Handy–Bessis bounds for the well x⁴ + x³ − 8x

A particle on the whole line has H = ½p² + V, with V = x⁴ + x³ − 8x and ħ = m = 1. Bound the lowest level, E₀.

Bounds, including derived ones, are rounded outwards (lower ones down, upper ones up). Widths come from the printed numbers.

The lowest state has no node, so μₜ = ∫xᵗψ dx are the moments of a positive measure. For a test function h, (H − E)h = R with
  R = −0.5h″ + (x⁴ + x³ − 8x − E)h.
At E = E₀, ∫Rψ dx = 0. Taking h = xᵗ gives
  μₜ₊₄ + μₜ₊₃ − 8μₜ₊₁ − Eμₜ − 0.5t(t − 1)μₜ₋₂ = 0
With μ₀ = 1, in terms of E, μ₁, μ₂ and μ₃,
  μ₄ = E + 8μ₁ − μ₃
  μ₅ = −E − 8μ₁ + Eμ₁ + 8μ₂ + μ₃
  μ₆ = 1 + E + 8μ₁ − Eμ₁ − 8μ₂ + Eμ₂ + 7μ₃
  μ₇ = −1 + 7E + 59μ₁ + Eμ₁ + 8μ₂ − Eμ₂ − 15μ₃ + Eμ₃

Their Hankel matrix must be positive. For instance,
  μ₂μ₄ − μ₃² = Eμ₂ + 8μ₁μ₂ − μ₂μ₃ − μ₃² ≥ 0
  μ₄μ₆ − μ₅² = E + 8μ₁ + E²μ₁ + 8Eμ₂ + E²μ₂ − μ₃ + 8Eμ₃ + 8Eμ₁² − E²μ₁² + 64μ₁μ₂ − 8Eμ₁μ₂ + 64μ₁μ₃ − Eμ₁μ₃ − 64μ₂² − 8μ₂μ₃ − Eμ₂μ₃ − 8μ₃² ≥ 0
Where that fails, some h has R > 0, which the integral above forbids at E₀. At E = −5,
  h = x⁴ − 4x³ + 4x² − 0.3x + 1
  h″ = 12x² − 24x + 8
  R = x⁸ − 3x⁷ − 4.3x⁵ + 37.7x⁴ − 51x³ + 16.4x² + 2.5x + 1
R is positive, with minimum 0.26 at x ≈ 1.06. As h > 0 too, the local energy E + R/h exceeds E, and E₀ > −5 (Barta).
At E = −2,
  h = x⁶ − 6x⁵ + 10x⁴ − x³ − 2.7x² − 6.4x + 0.6
  h″ = 30x⁴ − 120x³ + 120x² − 6x − 5.4
  R = x¹⁰ − 5x⁹ + 4x⁸ + x⁷ + 46.3x⁶ − 101.1x⁵ + 7.2x⁴ + 80.2x³ − 14.2x² − 14.6x + 3.9
R is positive, with minimum 0.15 at x ≈ 0.349. Here h changes sign at x ≈ 0.0903 and 1.78. Kept only where h < 0, so that hR < 0, the test function is a trial state of energy below E, so E₀ < −2.
The table has the best bounds found as more moments are used, each with an exactly checked h. Diagonalization guides the search for E. The interval's width is relative to the first excitation energy, E₁ − E₀ ≈ 4.04.

moments up to | matrix size | E₀ | width | seconds
x⁴ | 3 | ≥ −6.1 | — | 0.02
x⁶ | 4 | ≥ −6.1 | — | 0.03
x⁸ | 5 | ≥ −4.8 | — | 0.03
x¹⁰ | 6 | [−4.7, −2.4] | 0.57 | 0.04
x¹² | 7 | [−4.24, −3.3] | 0.23 | 0.04
x¹⁴ | 8 | [−4.01, −3.58] | 0.11 | 0.05
x¹⁶ | 9 | [−3.99, −3.81] | 0.045 | 0.06
x²⁰ | 11 | [−3.889, −3.858] | 0.0077 | 0.08
x²⁴ | 13 | [−3.8723, −3.8673] | 0.0012 | 0.1
x²⁸ | 15 | [−3.87081, −3.8700] | 2.0×10⁻⁴ | 0.2
x³² | 17 | [−3.87064, −3.870528] | 2.8×10⁻⁵ | 0.2
x⁴⁰ | 21 | [−3.8705769, −3.8705746] | 5.7×10⁻⁷ | 0.4

Any positive factor may multiply both the measure and the test function, which changes the recursion. With moments up to x¹⁶, and factors scaled to the diagonalized state's size:

factor | E₀ | width
exp(−0.1x²) | [−3.96, −3.833] | 0.031
exp(−0.2x²) | [−3.93, −3.837] | 0.023
exp(−0.6x²) | [−3.878, −3.845] | 0.0082

With the factor exp(−0.6x²),
  R = −0.5h″ + 1.2xh′ + (x⁴ + x³ − 0.72x² − 8x + 0.6 − E)h
  μₜ₊₄ + μₜ₊₃ − 0.72μₜ₊₂ − 8μₜ₊₁ + [0.6(2t + 1) − E]μₜ − 0.5t(t − 1)μₜ₋₂ = 0
At E = −4.2,
  h = x⁶ − 3x⁵ + 3x³ + 2.2x² + 0.7x + 1
  h′ = 6x⁵ − 15x⁴ + 9x² + 4.4x + 0.7
  h″ = 30x⁴ − 60x³ + 18x + 4.4
  R = x¹⁰ − 2x⁹ − 3.72x⁸ − 2.84x⁷ + 41.2x⁶ − 31.66x⁵ − 38.884x⁴ + 38.096x³ + 9.52x² − 12.8x + 2.6
R is positive, with minimum 0.081 at x ≈ 1.18. Also h > 0, so E₀ > −4.2.
At E = −3,
  h = x⁴ − x³ − 0.9x² − 0.7x
  h′ = 4x³ − 3x² − 1.8x − 0.7
  h″ = 12x² − 6x − 1.8
  R = x⁸ − 2.62x⁶ − 8.88x⁵ + 16.348x⁴ + 0.504x³ − 5.8x² − 0.36x + 0.9
R is positive, with minimum 0.016 at x ≈ 0.559. Here h changes sign at x ≈ 0 and 1.75, so E₀ < −3.

moments up to | E₀ with this factor | width | seconds
x⁴ | ≥ −6.3 | — | 0.02
x⁶ | [−5.0, 3.2] | 2.0 | 0.03
x⁸ | [−4.9, −3.1] | 0.45 | 0.04
x¹⁰ | [−4.08, −3.1] | 0.24 | 0.04
x¹² | [−4.01, −3.73] | 0.069 | 0.04
x¹⁴ | [−3.94, −3.837] | 0.025 | 0.05
x¹⁶ | [−3.878, −3.845] | 0.0082 | 0.07
x²⁰ | [−3.8724, −3.8688] | 8.9×10⁻⁴ | 0.09
x²⁴ | [−3.87086, −3.87049] | 9.2×10⁻⁵ | 0.1
x²⁸ | [−3.870592, −3.870554] | 9.4×10⁻⁶ | 0.2
x³² | [−3.8705767, −3.8705729] | 9.4×10⁻⁷ | 0.2
x⁴⁰ | [−3.87057574, −3.87057569] | 1.2×10⁻⁸ | 0.4

Let E* be the lowest level for V = x⁴ + 0.5x³ − 8x. With test functions exp(−0.6x²) h,
  R = −0.5h″ + 1.2xh′ + (x⁴ + 0.5x³ − 0.72x² − 8x + 0.6 − E)h
  μₜ₊₄ + 0.5μₜ₊₃ − 0.72μₜ₊₂ − 8μₜ₊₁ + [0.6(2t + 1) − E]μₜ − 0.5t(t − 1)μₜ₋₂ = 0
  μ₄ = −0.6 + E + 8μ₁ + 0.72μ₂ − 0.5μ₃
  μ₅ = 0.3 − 0.5E − 5.8μ₁ + Eμ₁ + 7.64μ₂ + 0.97μ₃
  μ₆ = (2090 + 4850E + 43300μ₁ − 2500Eμ₁ − 31508μ₂ + 5000Eμ₂ + 35775μ₃)/5000
At E = −6,
  h = x² + 0.5
  h′ = 2x
  h″ = 2
  R = x⁶ + 0.5x⁵ − 0.22x⁴ − 7.75x³ + 8.64x² − 4x + 2.3
R is positive, with minimum 0.27 at x ≈ 1.14. Also h > 0, so E* > −6.
At E = −3.5,
  h = x⁴ − 1.6x³ − 0.2x² − 0.6x + 0.1
  h′ = 4x³ − 4.8x² − 0.4x − 0.6
  h″ = 12x² − 9.6x − 0.4
  R = x⁸ − 1.1x⁷ − 1.72x⁶ − 7.548x⁵ + 21.644x⁴ − 10.238x³ − 2.572x² + 0.82x + 0.61
R is positive, with minimum 0.080 at x ≈ 0.638. Here h changes sign at x ≈ 0.151 and 1.86, so E* < −3.5.
Moments up to x⁴⁰ put E* in [−4.55593603, −4.55593599], and E* − E₀ in [−0.68536034, −0.68536025].